A donor in a parabolic dot and a tilted magnetic field

The dot has frequency 1 along an axis at sin²θ = 0.5 to z, and 4 across it, and B = 2 lies along z. In effective atomic units and without spin, H = ½(p + A)² + 4.25x² + 8y² + 4.25z² − 7.5xz − 1/r, with A = (−y, x, 0). Enclose E, the lowest level with even parity under inversion, in the 3D continuum.

Bounds, including intermediate ones, are rounded outwards (lower ones down, upper ones up). Gaps and percentages come from the printed numbers.

Expanded, H = H₀ − 1/r with H₀ = ½p² + 4.75x² + 8.5y² + 4.25z² − 7.5xz + L_z. Its normal modes have Ω⁶ − 37Ω⁴ + 322Ω² − 256 = 0, or Ω = 0.93934, 3.4727 and 4.9049. So its spectrum in the sector starts at E₀ ≈ 4.658.

By the diamagnetic inequality, 0.2(p + A)² − 1/r ≥ −0.5/0.4. The rest of H is at least 3.560, so E ≥ 2.310. Giving 0.195p² to the attraction puts its level n = 1 at −0.5/0.39. Then H₀ − 0.195p² has Ω⁶ − 23.35Ω⁴ + 118.184Ω² − 36.8377 = 0, or Ω = 0.57735, 2.6125 and 4.0238, so it's at least 3.606. Together, E ≥ 2.323. From above, the trial function e^(−λr) with nℓ, m = 1s, 0 has ⟨H⟩ = 0.5λ² − λ + 17.5/λ², and λ = 2.7 gives E ≤ 3.346.

To prove E ≥ ε, show that H − ε has no negative eigenvalue. For a share t of the kinetic energy, write H − ε = [t(p² + λ²)/2 − 1/r] + W. The bracket is diagonal in the Sturmians, which are Coulomb functions with the common exponent λ and ⟨1/r⟩ = 1. Its entries are tλn − 1, with n = radial nodes + ℓ + 1, so only the first few are negative. If W ≥ 0, then W ≥ WP(PWP)⁻¹PW for any projector P (Aronszajn), and with P on a few Sturmians that leaves a finite matrix. For one function φ, with w = ⟨s, Wφ⟩ on each Sturmian s, the determinant changes sign, so that one negative eigenvalue is lifted, if ⟨φ, Wφ⟩ + Σw²/(tλn − 1) < 0. Sturmians left out of a table have w = 0.

Take t = 0.242, λ = 3.5 and ε = 2.557. Then H₀ − 0.121p² has Ω⁶ − 28.53Ω⁴ + 183.7Ω² − 90.74 = 0, or Ω = 0.7335, 2.962 and 4.384, so it's at least 4.0397. That is at least ε + tλ²/2 = 4.03925, so W ≥ 0. For the single Sturmian φ with nℓ, m = 1s, 0, which L_z annihilates,
  Wφ = [2.653/r − 8.682 + 4.75x² + 8.5y² + 4.25z² − 7.5xz]φ.
The table has each operator's element between s and φ at λ = 1. By scaling, w is their sum with the weights −8.682/3.5 ≈ −2.48057, 4.75/3.5³ ≈ 0.110787, 8.5/3.5³ ≈ 0.198251, 4.25/3.5³ ≈ 0.0991254 and −7.5/3.5³ ≈ −0.174927, plus 2.653 for s = φ.
s (nℓ, m) | overlap | x² | y² | z² | xz | w | tλn − 1 | w²/(tλn − 1)
1s, 0 | 1 | 1 | 1 | 1 | 0 | 0.58059 | −0.153 | −2.2032
2s, 0 | −√2/2 | −3√2/2 | −3√2/2 | −3√2/2 | 0 | 0.88818 | 0.694 | 1.1367
3s, 0 | 0 | √3 | √3 | √3 | 0 | 0.70696 | 1.541 | 0.32433
3d, 2 | 0 | 3/2 | −3/2 | 0 | 0 | −0.13120 | 1.541 | 0.011170
3d, 1 | 0 | 0 | 0 | 0 | −3/2 | 0.26239 | 1.541 | 0.044678
3d, 0 | 0 | −√6/2 | −√6/2 | √6 | 0 | −0.13569 | 1.541 | 0.011948
3d, −1 | 0 | 0 | 0 | 0 | 3/2 | −0.26239 | 1.541 | 0.044678
3d, −2 | 0 | 3/2 | −3/2 | 0 | 0 | −0.13120 | 1.541 | 0.011170
4s, 0 | 0 | −1/2 | −1/2 | −1/2 | 0 | −0.20408 | 2.388 | 0.017441
4d, 2 | 0 | −√6/4 | √6/4 | 0 | 0 | 0.053561 | 2.388 | 0.00120
4d, 1 | 0 | 0 | 0 | 0 | √6/4 | −0.10712 | 2.388 | 0.00481
4d, 0 | 0 | 1/2 | 1/2 | −1 | 0 | 0.055394 | 2.388 | 0.00128
4d, −1 | 0 | 0 | 0 | 0 | −√6/4 | 0.10712 | 2.388 | 0.00481
4d, −2 | 0 | −√6/4 | √6/4 | 0 | 0 | 0.053561 | 2.388 | 0.00120
The last column and ⟨φ, Wφ⟩ = 0.58059 add up to −0.0072 < 0. That lifts the bracket's only negative entry, so E ≥ 2.557.

Now P takes all Sturmians with n ≤ N. The upper bound is Rayleigh–Ritz's in the same shells, with its own λ, and both are checked in interval arithmetic.
N | functions | λ | t | lower | upper | gap/binding | seconds, given λ
1 | 1 | 3.5 | 0.242 | 2.557 | 3.35 | 0.39 | 0.02
2 | 2 | 4.5 | 0.164 | 2.588 | 2.96 | 0.18 | 0.02
3 | 8 | 4 | 0.194 | 2.613 | 2.743 | 0.065 | 0.02
5 | 29 | 4 | 0.1919 | 2.6401 | 2.6530 | 0.0064 | 0.05
7 | 72 | 6 | 0.0985 | 2.64405 | 2.6461 | 0.0010 | 0.07
10 | 190 | 6 | 0.09848 | 2.644711 | 2.644809 | 4.9e-5 | 0.5
14 | 504 | 8 | 0.0585 | 2.6447404 | 2.6447457 | 2.6e-6 | 5
With E₀ ≈ 4.65846807, the binding energy obeys 2.0137223 ≤ E₀ − E ≤ 2.0137277, and relative gaps use its lower end. The earlier lower bounds fall short of the best upper one by 17% (diamagnetic inequality), 16% (shared kinetic energy) and 4.4% (one-function projection).

Keeping only the lowest angular momenta, at N = 10 and the same λ, with t searched afresh:
max ℓ | its weight in ψ at N = 14 (uncertified) | lower | upper
0 | 0.9525 | 2.613 | 2.87
2 | 0.0443 | 2.6421 | 2.669
4 | 0.0029 | 2.64442 | 2.6477
6 | 2.5e-4 | 2.644686 | 2.64514

The best Ritz function's moments (uncertified), with the first trial's in brackets, are ⟨1/r⟩ ≈ 2.28 (2.70), ⟨x²⟩ ≈ 0.166 (0.137), ⟨y²⟩ ≈ 0.102 (0.137), ⟨z²⟩ ≈ 0.171 (0.137), ⟨xz⟩ ≈ 0.0637 (0) and ⟨L_z⟩ ≈ −0.0245 (0).

Varying B:
B | E₀ | binding at least | at most
0.7 | 4.520 | 1.9838 | 1.9839
1.4 | 4.579 | 1.9966 | 1.9967
2 | 4.658 | 2.0137 | 2.0138
2.8 | 4.804 | 2.0441 | 2.0442

The sector's lowest level of H + gz² is concave in g, and its slope is the mean ⟨z²⟩. So the chords between lower bounds at ±g and E ≤ 2.6447457 enclose that mean.
g | lower at g | lower at −g | mean ≥ | ≤
0.1 | 2.6616603 | 2.6274605 | 0.1691 | 0.1729
0.01 | 2.6464493 | 2.6430173 | 0.1703 | 0.1729
0.002 | 2.6450839 | 2.6443864 | 0.169 | 0.180